A four-state model of the occupation of 2πu in BO₂⁻, bounded by hand

BO₂⁻ is linear, in the order O–B–O along z. It has O–B = 1.26 Å. Take the Coulomb Hamiltonian Ĥ of 10 electrons (12 more are frozen) in 9 orbitals: 3σu² 1πu⁴ 1πg⁴ of Hartree–Fock (RHF) in aug-cc-pVDZ, and the span of their 4 most occupied MP2 natural virtuals. A is the occupation of 2πu, the number of electrons in that shell.

Keep only the RHF determinant Φ and the normalized parts 1πg² → 2πu² of ĤΦ, 1πu 1πg → 2πu 2πg of ĤΦ and 1πu² → 2πu² of ĤΦ. In that order, rounding defines a finite model. With rows separated by semicolons, the energy above Φ's, in 0.01 Eh, is
H = [0, 23, 30, 18; 23, 165, −12, 19; 30, −12, 237, −13; 18, 19, −13, 169],
and A = 0.1B, with
B = [0, 0, 0, 0; 0, 20, 0, 0; 0, 0, 10, 0; 0, 0, 0, 20].
Enclose ⟨B⟩ in the lowest eigenvector ψ of H, whose eigenvalue is E₀. Bounds are rounded outwards.

The bounds on s² and 2sΔ, and the second proof's energy U, are rounded up before they are used. Widths and the percentage come from the printed numbers.

Without its first row and column, H has Gershgorin discs that start at 165 − 12 − 19 = 134, 237 − 12 − 13 = 212 and 169 − 19 − 13 = 137. By interlacing, its second eigenvalue is at least β = 134. The discs of B give 0 ≤ B ≤ 20. A trial vector with mean energy U and variance σ² is within an angle of ψ whose sine s obeys s² ≤ σ²/(σ² + (β − U)²). If B has mean b and variance Δ² in it, splitting ψ along and across it gives b − 2sΔ − s²(b − 0) ≤ ⟨B⟩ ≤ b + 2sΔ + s²(20 − b).

Φ itself has U = b = 0, σ² = 23² + 30² + 18² = 1753 and Δ² = 0. So s² ≤ 1753/(1753 + 134²) ≈ 0.0890, 2sΔ ≤ 0, and ⟨B⟩ lies in [0.0, 1.8].

First-order perturbation theory gives (1, −23/165, −30/237, −18/169), and 20 times that rounds to v = (20, −3, −3, −2). Then v·v = 422, Hv = (−195, −37, −49, 4) and Bv = (0, −60, −30, −40), so U = −3650/422 ≈ −8.6493, σ² = 41811/422 − U² ≈ 24.268, b = 350/422 ≈ 0.829 and Δ² = 6100/422 − b² ≈ 13.77. So s² ≤ 24.268/(24.268 + 142.649²) ≈ 0.00120, 2sΔ ≤ 0.258, and ⟨B⟩ lies in [0.57, 1.12].

Correcting each entry but the first by its residual over H_ii − U gives (20, −3 + 62.9/173.6, −3 + 74.9/245.6, −2 + 13.3/177.6), and 5 times that rounds to v = (100, −13, −13, −10). Then v·v = 10438, Hv = (−869, 121, 205, 32) and Bv = (0, −260, −130, −200), so U = −91458/10438 ≈ −8.76202, σ² = 812851/10438 − U² ≈ 1.1012, b = 7070/10438 ≈ 0.677 and Δ² = 124500/10438 − b² ≈ 11.47. So s² ≤ 1.1012/(1.1012 + 142.762²) ≈ 5.41×10⁻⁵, 2sΔ ≤ 0.0499, and ⟨B⟩ lies in [0.62, 0.73].

A second proof needs no gap. If H + λB − L is positive, its mean in ψ gives λ⟨B⟩ ≥ L − E₀ ≥ L − U, with U = −8.762 from the last v. Each L is just under the lowest eigenvalue of H + λB, found numerically, at the best of 12 round λ of each sign. For λ = 0.2 and L = −8.6332 that matrix is [8.6332, 23, 30, 18; 23, 177.6332, −12, 19; 30, −12, 247.6332, −13; 18, 19, −13, 181.6332]. Eliminating from the last row up, exactly but shown rounded, leaves [6.84939, 21.11708, 31.28831; 21.11708, 175.64568, −10.64012; 31.28831, −10.64012, 246.70275], then [2.88122, 22.46653; 22.46653, 175.18678], and finally 2.88122 − 22.46653²/175.18678 ≈ 3×10⁻⁵. All pivots are positive, so ⟨B⟩ ≥ (−8.6332 + 8.762)/0.2 = 0.644.

For λ = −0.2 and L = −8.9052 that matrix is [8.9052, 23, 30, 18; 23, 169.9052, −12, 19; 30, −12, 243.9052, −13; 18, 19, −13, 173.9052]. Eliminating from the last row up, exactly but shown rounded, leaves [7.04212, 21.03341, 31.34556; 21.03341, 167.82936, −10.57969; 31.34556, −10.57969, 242.93341], then [2.99762, 22.3985; 22.3985, 167.36861], and finally 2.99762 − 22.3985²/167.36861 ≈ 8×10⁻⁵. All pivots are positive, so ⟨B⟩ ≤ (−8.9052 + 8.762)/(−0.2) = 0.716.

The second proof's interval is 1.5 times narrower than the first proof's best. Together they put ⟨B⟩ in [0.644, 0.716], and this model's ⟨A⟩ in [0.0644, 0.0716]. Diagonalization (uncertified) gives E₀ = −8.7668, a second eigenvalue of 148.0 against β = 134, and ⟨B⟩ = 0.680, of whose size the width is 11%. With all ¹Ag states of these orbitals, ⟨A⟩ would be 0.08; the bounds cover neither the truncation nor the rounding.